Ground-state phase diagram of the 3-state Potts model on the Shastry–Sutherland lattice

The infinite Shastry–Sutherland lattice has sites (1,−2), (−2,−1), (2,1), (−1,2), repeated with periods (6,0) and (0,6), with metric R² = x² + y². Each site has one of 3 colours s, and H = Σ J δ(sᵢ, sⱼ), counting each pair once, with couplings labelled by symmetry class.

class | R² | example | pairs per site
1 | 8 | (4,−1) to (2,1) | 1/2
2 | 10 | (2,1) to (−1,2) | 2
5 | 34 | (1,−2) to (−4,1) | 2

Bound the ground-state energy per site, E₀, for all real J₁, J₂ and J₅.

With spatial averages P = ⟨δ(sᵢ, sⱼ)⟩, the energy per site is E = (1/2)J₁P₁ + 2J₂P₂ + 2J₅P₅. An inequality that holds in every state of a small cluster can be averaged over all the cluster's symmetry images. That makes it a linear constraint on these moments in any configuration, periodic or not. Below, a, b, c, … are the values on a cluster's sites, in order, and brackets give the classes of their pairs.

On the triangle a (4,−1), b (2,1), c (−1,2) [ab in class 1; bc in 2; ac in 5], weights 1, −1, 1 give ⟨Σ N²⟩ = 3 − 2P₁ − 2P₂ + 2P₅ ≥ 1, or L₁ = 1 − P₁ − P₂ + P₅ ≥ 0. Here N is the total weight of the sites of one colour, and 3 integers with a given sum have the least Σ N² when as equal as possible.
On the sites of L₁, weights −1, 1, 1 give ⟨Σ N²⟩ = 3 − 2P₁ + 2P₂ − 2P₅ ≥ 1, or L₂ = 1 − P₁ + P₂ − P₅ ≥ 0.
On the triangle a (2,1), b (−1,2), c (1,4) [bc in 1; ab, ac in 2], weights −1, 1, 1 give ⟨Σ N²⟩ = 3 + 2P₁ − 4P₂ ≥ 1, or L₃ = 1 + P₁ − 2P₂ ≥ 0.
On (4,−1), (−1,2), (1,4) [bc in 1; ab, ac in 5], weights −1, 1, 1 give ⟨Σ N²⟩ = 3 + 2P₁ − 4P₅ ≥ 1, or L₄ = 1 + P₁ − 2P₅ ≥ 0.
On a (4,−1), b (2,1), c (−1,2), d (1,4) [ab, cd in 1; bc, bd in 2; ac, ad in 5], weights 1, −1, 1, 1 give ⟨Σ N²⟩ = 4 − 4P₂ + 4P₅ ≥ 1+1, or L₅ = 1 − 2P₂ + 2P₅ ≥ 0.
On the sites of L₅, weights −1, 1, 1, 1 give ⟨Σ N²⟩ = 4 + 4P₂ − 4P₅ ≥ 1+1, or L₆ = 1 + 2P₂ − 2P₅ ≥ 0.
On the sites of L₅, unit weights give ⟨Σ N²⟩ = 4 + 4P₁ + 4P₂ + 4P₅ ≥ 4+1+1, or L₇ = −1 + 2P₁ + 2P₂ + 2P₅ ≥ 0.

These, with the obvious P₁ ≥ 0, P₂ ≥ 0 and P₅ ≥ 0, enclose a polytope with 10 vertices. As E is linear, its least value at a vertex bounds E₀ from below.

vertex | k with Lₖ = 0 | P₁ | P₂ | P₅ | E
I | 1, 2, 3, 4 | 1 | 1 | 1 | (J₁ + 4J₂ + 4J₅)/2
II | 1, 2 | 1 | 0 | 0 | J₁/2
III | 7 | 1/2 | 0 | 0 | J₁/4
IV | 3, 4 | 0 | 1/2 | 1/2 | J₂ + J₅
V | 1, 3, 5 | 1/2 | 3/4 | 1/4 | (J₁ + 6J₂ + 2J₅)/4
VI | 2, 4, 6 | 1/2 | 1/4 | 3/4 | (J₁ + 2J₂ + 6J₅)/4
VII | 1, 5 | 1/2 | 1/2 | 0 | (J₁ + 4J₂)/4
VIII | 2, 6 | 1/2 | 0 | 1/2 | (J₁ + 4J₅)/4
IX | 3, 5, 7 | 0 | 1/2 | 0 | J₂
X | 4, 6, 7 | 0 | 0 | 1/2 | J₅

Periodic structures realize these:
I: colour 1 everywhere.
II: colour 1 where x ≡ 0 mod 2; otherwise colour 2 (4-site cell).
III: colour 1 where x + y ≡ 1 mod 3; colour 2 for 2; otherwise colour 3 (4-site cell).
IV: colour 1 where x ≡ 2 mod 3; otherwise colour 2 (4-site cell).
V: colour 1 where y ≡ 1, 2, 10, 11 mod 12; otherwise colour 2 (8-site cell).
VI: colour 1 where y ≡ 1, 4, 8, 11 mod 12; otherwise colour 2 (8-site cell).
VII: colour 1 where x − y ≡ 0, 4, 5 mod 9; colour 2 for 1, 2, 6; otherwise colour 3 (12-site cell).
VIII: colour 1 where x − y ≡ 0, 1, 8 mod 9; colour 2 for 2, 3, 4; otherwise colour 3 (12-site cell).
IX: colour 1 where y ≡ 1, 2 mod 9; colour 2 for 7, 8; otherwise colour 3 (12-site cell).
X: colour 1 where y ≡ 1, 5 mod 9; colour 2 for 4, 8; otherwise colour 3 (12-site cell).

As all 10 are realized, the bound is always exact. A realized vertex is a ground state wherever no adjacent vertex (in brackets) is lower, for example:
IV: J₁ + 2J₂ + 2J₅ ≥ 0 (I), J₅ ≤ 0 (IX), J₂ ≤ 0 (X).
V: J₁ + 2J₂ + 6J₅ ≥ 0 (I), J₂ + J₅ ≤ 0 (VII), J₁ + 2J₂ + 2J₅ ≤ 0 (IX).
VI: J₁ + 6J₂ + 2J₅ ≥ 0 (I), J₂ + J₅ ≤ 0 (VIII), J₁ + 2J₂ + 2J₅ ≤ 0 (X).
VII: J₁ ≥ 4J₂ (II), J₂ + J₅ ≥ 0 (V), J₁ ≤ 0 (IX).
VIII: J₁ ≥ 4J₅ (II), J₂ + J₅ ≥ 0 (VI), J₁ ≤ 0 (X).
IX: J₁ ≥ 4J₂ (III), J₅ ≥ 0 (IV), J₁ + 2J₂ + 2J₅ ≥ 0 (V), J₁ ≥ 0 (VII), J₅ ≥ J₂ (X).
X: J₁ ≥ 4J₅ (III), J₂ ≥ 0 (IV), J₁ + 2J₂ + 2J₅ ≥ 0 (VI), J₁ ≥ 0 (VIII), J₂ ≥ J₅ (IX).

The last table starts from the box in which each moment has its own range, and admits the Lₖ by cluster size. It counts the region's vertices and those that a structure realizes. The searches whose results were kept took 0.2 s.

inequalities | vertices | realized | relative volume
none | 8 | 2 | 3.00
up to 3 sites | 8 | 5 | 1.08
up to 4 sites | 10 | 10 | 1.00